Is SCSe linear or bent?

Let ρ be the departure of the S–C–Se angle of SCSe from 180°, in radians, and model the bend as motion in a whole plane with radius ρ. In cm⁻¹,

H = −2.34∇² + V, V = 13209ρ² + 1803ρ⁴.

V was fitted to CCSD(T)/def2-TZVPP energies along a relaxed scan to ρ = 0.8 (rms error 2 cm⁻¹), and K = 2.34 comes from the mass-weighted length of that path's inner part; the rounded numbers define H. Its levels E(n, ℓ) have n radial nodes and angular momentum ℓ. Bound γ = 1 − 4[E(0,1) − E(0,0)]/[E(1,0) − E(0,0)], which is −1 for a harmonic linear molecule and +1 for a rigidly bent one. All claims are about this model, not about experiment.

Bounds, including derived ones, are rounded outwards (lower ones down, upper ones up). Slacks come from the printed numbers.

V is lowest at 180°, with harmonic quantum 2√(2.34·13209) = 351.6. Put t = ρ². The uncertainty relation in sector ℓ is ⟨−∇²⟩⟨t⟩ ≥ (ℓ + 1)², so a line under V(t) gives a bound. V exceeds its tangent at t = b by 1803(t − b)². For ℓ = 0, b = 0.01 gives −0.180 + 2√(2.34·13245.06), so E(0,0) ≥ 351.91. For ℓ = 1, b = 0.03 gives −1.623 + 4√(2.34·13317.18), so E(0,1) ≥ 704.49. For ℓ = 2, b = 0.04 gives −2.885 + 6√(2.34·13353.24), so E(0,2) ≥ 1057.71.

From above, the radial function ρ^p exp(−kt) has ⟨tʲ⟩ = (p + 1)…(p + j)/(2k)ʲ and kinetic energy 2Kk(1 + ℓ²/p), or 2Kk at ℓ = 0. For ℓ = 0, p = 0 and k = 37.7 give kinetic energy 176.43600 and ⟨V⟩ = 175.18568 + 0.63428, so E(0,0) ≤ 352.2560. For ℓ = 1, p = 1 and k = 37.8 give kinetic energy 353.80800 and ⟨V⟩ = 349.44444 + 1.89279, so E(0,1) ≤ 705.1453. For ℓ = 2, p = 2 and k = 37.8 give kinetic energy 530.71200 and ⟨V⟩ = 524.16667 + 3.78559, so E(0,2) ≤ 1058.6643.

Barta's bound, the least local energy Hψ/ψ of a nodeless radial function, can follow the shape of V. The function exp(−39.4089t)(1 + 1.48t)^1.2 has local energy

(352.244 + 1044.89t + 620.23t² + 2428.79t³ + 3949.29t⁴)/(1 + 1.48t)²,

which dips to 352.2439 at t = 0 and 352.2438 at t = 0.029. The table gives its minimum, checked by Sturm's theorem, and each bound's slack, which is its distance to the opposite bound in the last row of the final table, relative to the zero-point energy 352.3.

ℓ | Barta's function | bound | slack | slack of the tangent | slack from above
0 | exp(−39.4089t)(1 + 1.48t)^1.2 | 352.243 | 0.0036% | 0.098% | 9.4×10⁻⁵%
1 | ρ exp(−40.6944t)(1 + 0.865t)^3.5 | 705.123 | 0.0060% | 0.19% | 0.00033%
2 | ρ² exp(−40.349t)(1 + 0.981t)^2.7 | 1058.610 | 0.015% | 0.27% | 0.00065%

E(1,0) has a node, so Barta's bound does not reach it. Write V = −5.857947 + 13414.542ρ² + 1803(ρ² − 0.057)², and replace the square of R = ρ² − 0.057 by RPR ≤ R², where P projects on N states of the oscillator in front, as Bazley and Fox do. That lowers every level and leaves a finite matrix. With Ritz values from above, in N + 1 states:

N | E(0,0) | E(0,1) | E(0,2) | E(1,0) | γ | time
1 | [351.94, 352.26] | [704.51, 705.15] | [1057.71, 1058.67] | [1057.4, 1059.3] | [−1.004, −0.991] | 10 ms
2 | [352.25567, 352.25568] | [705.14415, 705.14417] | [1058.6620, 1058.6621] | [1058.0, 1059.3] | [−1.0001, −0.9964] | 10 ms
3 | [352.25567, 352.25568] | [705.14415, 705.14417] | [1058.6620, 1058.6621] | [1059.2932, 1059.2933] | [−0.996435, −0.996433] | 10 ms

So in this model SCSe is close to the linear limit. E(1,0) − E(0,2), which is zero for an oscillator, lies in [0.63110, 0.63130]; first order in 1803ρ⁴ gives 2·1803·2.34/13209 = 0.639.

Gaps and ratios use the printed bounds unless stated. Intermediate decimals and uncertified values are each rounded from full precision. The verdict uses the row N = 3.